The 4dσ level of SiH¹⁴⁺ at R = 3 bohr

An electron in ℝ³ has H = −½Δ − 14/r_A − 1/r_B in atomic units, with A and B fixed 3 apart. In ξ = (r_A+r_B)/3 and η = (r_B−r_A)/3, 4dσ has axial angular momentum m = 0, one node in ξ and 2 nodes in η. We enclose the 4dσ eigenvalue E.

Bounds are rounded outwards (lower ones down, upper ones up). Gaps and percentages come from the printed numbers, unless stated otherwise.

At R = 0 the level is the 4d state of charge 15, at −225/32. 2sσ, 3pσ and 4dσ never cross, so at large R they end at −49/2 (n = 2 on A), −98/9 (n = 3 on A) and −49/8 (n = 4 on A), 4dσ with parabolic numbers n₁ = 1, n₂ = 2. The multipole series −49/8 − 1/R − 3/(7R²) + 18/(49R³) estimates −6.4923, without proof.

With E = −(2/9)p², 2r_Ar_B(H−E) splits into
X = −∂(ξ²−1)∂ + p²(ξ²−1) − 45ξ on ξ > 1 and Y = −∂(1−η²)∂ + p²(1−η²) − 39η on |η| < 1.
Let α be X's second eigenvalue, and β Y's third. Both grow with p, and they cancel at the p of 4dσ. So any p and λ with α ≥ λ ≥ −β prove E ≥ −(2/9)p², and the reverse inequalities prove the reverse.

For a lower bound take p = 5.45 and λ = −20.1, and put ν = 45/2p = 450/109 and x = 10.9(ξ−1). Expand in Laguerre functions, f = e^(−x/2) Σ cₖLₖ(x). X is the diagonal 21.8(k+1/2) − ν(ν−1) − 45, plus D†D with D = x d/dx + x/2 − 341/109. D†D is a sum of squares that link neighbouring k. Dropping the squares that reach k ≥ 3 can only lower X + 20.1. It leaves a diagonal tail ≥ 38.4 and this form, exact in the proof and rounded here:
−26.92c₀² − 5.116c₁² + 16.68c₂² + (3.128c₀ + c₁)² + (2.128c₁ + 2c₂)².
Gaussian elimination, here and below on the exact form, gives the pivots −17.1 (c₀), 0.986 (c₁), 2.31 (c₂). Each negative one counts an eigenvalue under λ, and with one negative pivot, α ≥ −20.1.

On series Σ (2l+1)uₗPₗ(η) of Legendre polynomials, Y − 20.1 has the form Σ [(2l+1)(l²+l−59.1)uₗ² + 39(l+1)(uₗ−uₗ₊₁)² + 29.7025(l+1)(l+2)(uₗ−uₗ₊₂)²/(2l+3)]. Dropping the squares that reach l ≥ 10 leaves a tail ≥ 50.9 and this symmetric 10×10 band matrix:
l | diagonal | to l+1 | to l+2 | pivot
0 | −0.2983 | −39 | −19.80 | −0.298
1 | −18.66 | −78 | −35.64 | 5080
2 | 0.2202 | −117 | −50.92 | 73.7
3 | 44.95 | −156 | −66.01 | −89.3
4 | 131.0 | −195 | −81.01 | 661
5 | 270.9 | −234 | −95.96 | 318
6 | 476.6 | −273 | −110.9 | 289
7 | 760.3 | −312 | −125.8 | 321
8 | 993.2 | −351 | – | 336
9 | 1064 | – | – | 195
With 2 negative pivots, β ≥ 20.1 and E ≥ −(2/9)(5.45)² ≥ −6.61.

For an upper bound keep every square, but set the coefficients with k ≥ 3 or l ≥ 10 to zero, which can only raise α and β. At p = 5.38, λ = −20.5 and ν = 1125/269, X + 20.5 gives
−27.05c₀² − 5.528c₁² + 15.99c₂² + (3.182c₀ + c₁)² + (2.182c₁ + 2c₂)² + (1.182c₂)²,
with pivots −16.9 (c₀), 0.832 (c₁), −1.51 (c₂), so α < −20.5. Y − 20.5 gives Σ [(2l+1)(l²+l−59.5)uₗ² + 39(l+1)(uₗ−uₗ₊₁)² + 28.9444(l+1)(l+2)(uₗ−uₗ₊₂)²/(2l+3)]:
l | diagonal | to l+1 | to l+2 | pivot
0 | −1.204 | −39 | −19.30 | −1.20
1 | −20.77 | −78 | −34.73 | 1243
2 | −3.585 | −117 | −49.62 | 64.8
3 | 39.55 | −156 | −64.32 | −121
4 | 124.1 | −195 | −78.94 | 538
5 | 262.3 | −234 | −93.51 | 287
6 | 466.5 | −273 | −108.1 | 247
7 | 748.6 | −312 | −122.6 | 215
8 | 1121 | −351 | – | 62.3
9 | 1595 | – | – | −4580
With 3 negative pivots, β < 20.5 and E < −6.43.

Keeping N Laguerre and L Legendre terms, and tuning p, gives these bounds on E. The spreads are the distances between the two bounds on α, and on β, at the true p.
N | L | α spread | β spread | lower | upper | gap/(−E) | time
0 | 0 | – | – | −38.8 | none | – | 6 ms
3 | 4 | 0.05 | 50 | −19.5 | −3.8 | 242% | 10 ms
3 | 6 | 0.05 | 26 | −13.0 | −5.3 | 119% | 10 ms
3 | 8 | 0.05 | 5 | −7.14 | −6.27 | 13% | 9 ms
3 | 10 | 0.05 | 0.5 | −6.557 | −6.475 | 1.3% | 8 ms
4 | 12 | 6×10⁻⁶ | 0.009 | −6.4883 | −6.4868 | 0.023% | 10 ms
4 | 14 | 6×10⁻⁶ | 7×10⁻⁵ | −6.486995 | −6.486983 | 0.00018% | 10 ms
4 | 16 | 6×10⁻⁶ | 2×10⁻⁷ | −6.48698482 | −6.48698387 | 1.5×10⁻⁵% | 10 ms
5 | 16 | 1×10⁻⁸ | 2×10⁻⁷ | −6.486984102 | −6.486984063 | 6.0×10⁻⁷% | 10 ms
The first row, with no squares, solves 6p + 22.5/p − 506.25/p² = 78. With long cuts but one whole group of squares omitted, the bound is −13.8 without p²(1−η²) (113% too low), −13.5 without 39(1−η) (108% too low) and −7.23 without D†D (11% too low). The estimate −6.4923 was 0.082% too low.

Uncertified, the eigenfunctions of X and Y for 4dσ have ⟨ξ⟩ = 1.318, ⟨ξ²⟩ = 1.803, ⟨η⟩ = 0.543 and ⟨η²⟩ = 0.384. So ⟨1/r_A⟩ = (2/3)(1.318 + 0.543)/(1.803 − 0.384) = 0.874, ⟨1/r_B⟩ = (2/3)(1.318 − 0.543)/(1.803 − 0.384) = 0.364. Their unrounded values give ⟨−½Δ⟩ = 6.12 and, by the virial theorem, dE/dR = 0.12.

Changing the number of ξ nodes from 1, cuts that reach a gap of 0.01% before rounding give:
level | ξ, η nodes | p | N | L | E
3dσ | 0, 2 | 7.1 | 3 | 14 | [−11.312, −11.310]
4dσ | 1, 2 | 5.4 | 4 | 13 | [−6.4872, −6.4869]
5dσ | 2, 2 | 4.4 | 5 | 12 | [−4.2131, −4.2129]
6dσ | 3, 2 | 3.6 | 6 | 12 | [−2.9567, −2.9566]
7dσ | 4, 2 | 3.1 | 7 | 11 | [−2.1893, −2.1891]
Written as −225/(2(n−δ)²), their midpoints have the quantum defects δ ≈ −0.154, −0.164, −0.168, −0.168 and −0.169.